Consistent marginals for the spin-½ XXZ chain

Each site n ∈ ℤ has a spin Sₙ of length ½ (ħ = 1), and

H = Σₙ [SˣₙSˣₙ₊₁ + SʸₙSʸₙ₊₁ + 0.5 SᶻₙSᶻₙ₊₁].

Bound the ground-state energy per site, e, by requiring a cluster's density matrix to look translation invariant.

Gaps and percentages come from the printed, rounded numbers.

On S₁…S₄, sharing each term equally among its copies gives

K = (1/3) (Sˣ₁Sˣ₂ + Sʸ₁Sʸ₂ + Sˣ₂Sˣ₃ + Sʸ₂Sʸ₃ + Sˣ₃Sˣ₄ + Sʸ₃Sʸ₄) + (1/6) (Sᶻ₁Sᶻ₂ + Sᶻ₂Sᶻ₃ + Sᶻ₃Sᶻ₄),

whose translates add up to H. The sectors of K begin at −0.45203 for total Sᶻ = 0 (6 states), −7/24 ≈ −0.292 for ±1 (4) and 0.125 for ±2 (1). The lowest is a root of 1536λ³ + 192λ² − 216λ + 5. So e ≥ −0.4521 (bounds are verified and rounded outwards). Averaged over translations, the true state has the same reduced density matrix (marginal) on S₁S₂S₃ and S₂S₃S₄, and minimizing ⟨K⟩ under that condition raises the bound to −0.4216. To see what matters, each row below requires one more operator to have the same mean on all its copies in the cluster. Each was picked for its gain and simplicity, from up to 13 tried at that step.

operator | copies' means in the previous optimal density matrix | e ≥ | part of the full gain so far
SˣₙSˣₙ₊₁ + SʸₙSʸₙ₊₁ | −0.46, −0.19, −0.46 | −0.4216 | 100%

The multipliers of these conditions add terms that cancel between translates. Rounded, they give the certificate

K′ = 0.25 (Sˣ₁Sˣ₂ + Sʸ₁Sʸ₂) + 0.5 (Sˣ₂Sˣ₃ + Sʸ₂Sʸ₃) + 0.25 (Sˣ₃Sˣ₄ + Sʸ₃Sʸ₄) + 0.125 Sᶻ₁Sᶻ₂ + 0.25 Sᶻ₂Sᶻ₃ + 0.125 Sᶻ₃Sᶻ₄.

On ↑↑↓↓, ↑↓↑↓, ↑↓↓↑, ↓↑↑↓, ↓↑↓↑, ↓↓↑↑ the matrix is [[0, 0.25, 0, 0, 0, 0], [0.25, −0.125, 0.125, 0.125, 0, 0], [0, 0.125, 0, 0, 0.125, 0], [0, 0.125, 0, 0, 0.125, 0], [0, 0, 0.125, 0.125, −0.125, 0.25], [0, 0, 0, 0, 0.25, 0]]. The sectors of K′ begin at −(1 + √33)/16 ≈ −0.42154 for total Sᶻ = 0, −0.350 for ±1 and 0.125 for ±2. So e ≥ −0.4216.

On S₁…S₅, equal shares give −0.4066, and equal marginals on S₁…S₄ and S₂…S₅ give −0.3947.

operator | copies' means in the previous optimal density matrix | e ≥ | part of the full gain so far
SˣₙSˣₙ₊₁ + SʸₙSʸₙ₊₁ | −0.40, −0.28, −0.28, −0.40 | −0.3949 | 98%

Rounded, the multipliers of these conditions give

K″ = 0.15 (Sˣ₁Sˣ₂ + Sʸ₁Sʸ₂) + 0.35 (Sˣ₂Sˣ₃ + Sʸ₂Sʸ₃) + 0.35 (Sˣ₃Sˣ₄ + Sʸ₃Sʸ₄) + 0.15 (Sˣ₄Sˣ₅ + Sʸ₄Sʸ₅) + 0.1 Sᶻ₁Sᶻ₂ + 0.15 Sᶻ₂Sᶻ₃ + 0.15 Sᶻ₃Sᶻ₄ + 0.1 Sᶻ₄Sᶻ₅.

The sectors of K″ begin at −0.39474 for total Sᶻ = ±½, −0.268 for ±3/2 and 0.125 for ±5/2. So e ≥ −0.3948. This beats the last row, because rounding has also made the shares of SᶻₙSᶻₙ₊₁ unequal. The full −0.3947 uses all the conditions, in a separate certificate.

Matrix-product states of bond dimension χ give e ≤ −0.365 (χ = 2), −0.373 (χ = 4) and −0.374 (χ = 8 to 32). The best product state found has −0.250, so the correlation energy is about 0.124. The table's three lower bounds impose no condition, equal means for the terms of H, and equal marginals. The gap from the third to −0.374 is given relative to the correlation energy.

cluster | states | no condition | terms of H | marginals | gap | time
S₁S₂ | 4 | −0.625 | −0.625 | −0.625 | 202% | 0.3 s
S₁S₂S₃ | 8 | −0.4216 | −0.4216 | −0.4216 | 38% | 0.02 s
S₁…S₄ | 16 | −0.4521 | −0.4216 | −0.4216 | 38% | 0.04 s
S₁…S₅ | 32 | −0.4066 | −0.3947 | −0.3947 | 17% | 0.05 s
S₁…S₆ | 64 | −0.420 | −0.3947 | −0.3947 | 17% | 0.07 s
S₁…S₇ | 128 | −0.399 | −0.386 | −0.386 | 9.7% | 0.2 s
S₁…S₈ | 256 | −0.4062 | −0.386 | −0.386 | 9.7% | 2 s

Hence −0.386 ≤ e ≤ −0.374. The lower bound comes from the marginals on S₁…S₈, by a separate certificate that is not printed. On S₁…S₈, operators outside H add nothing to the digits of −0.386.

uncertified mean | optimum on 4 spins | on 8 | trial state
SˣₙSˣₙ₊₁ + SʸₙSʸₙ₊₁ | −0.348 | −0.321 | −0.312
SᶻₙSᶻₙ₊₁ | −0.147 | −0.130 | −0.125

The optimum has entropy under 0.01 bits on S₁…S₄ but 1.00 on S₁S₂S₃, a drop that no translation-invariant state can have. On S₁…S₈ the drop is 1.0 bits.

With coefficient g on O = SᶻₙSᶻₙ₊₁, equal marginals within S₁…S₇ and freshly optimized trial states with χ ≤ 16 give:

g | e ≥ | e ≤ | product state | gap | ⟨O⟩ at the optimum | in the trial state
0.25 | −0.3549 | −0.3451 | −0.2500 | 10% | −0.119 | −0.113
0.5 | −0.386 | −0.374 | −0.250 | 9.7% | −0.130 | −0.125
0.75 | −0.420 | −0.407 | −0.250 | 8.3% | −0.141 | −0.136
1 | −0.457 | −0.443 | −0.250 | 7.3% | −0.152 | −0.148
1.5 | −0.538 | −0.523 | −0.375 | 10% | −0.174 | −0.175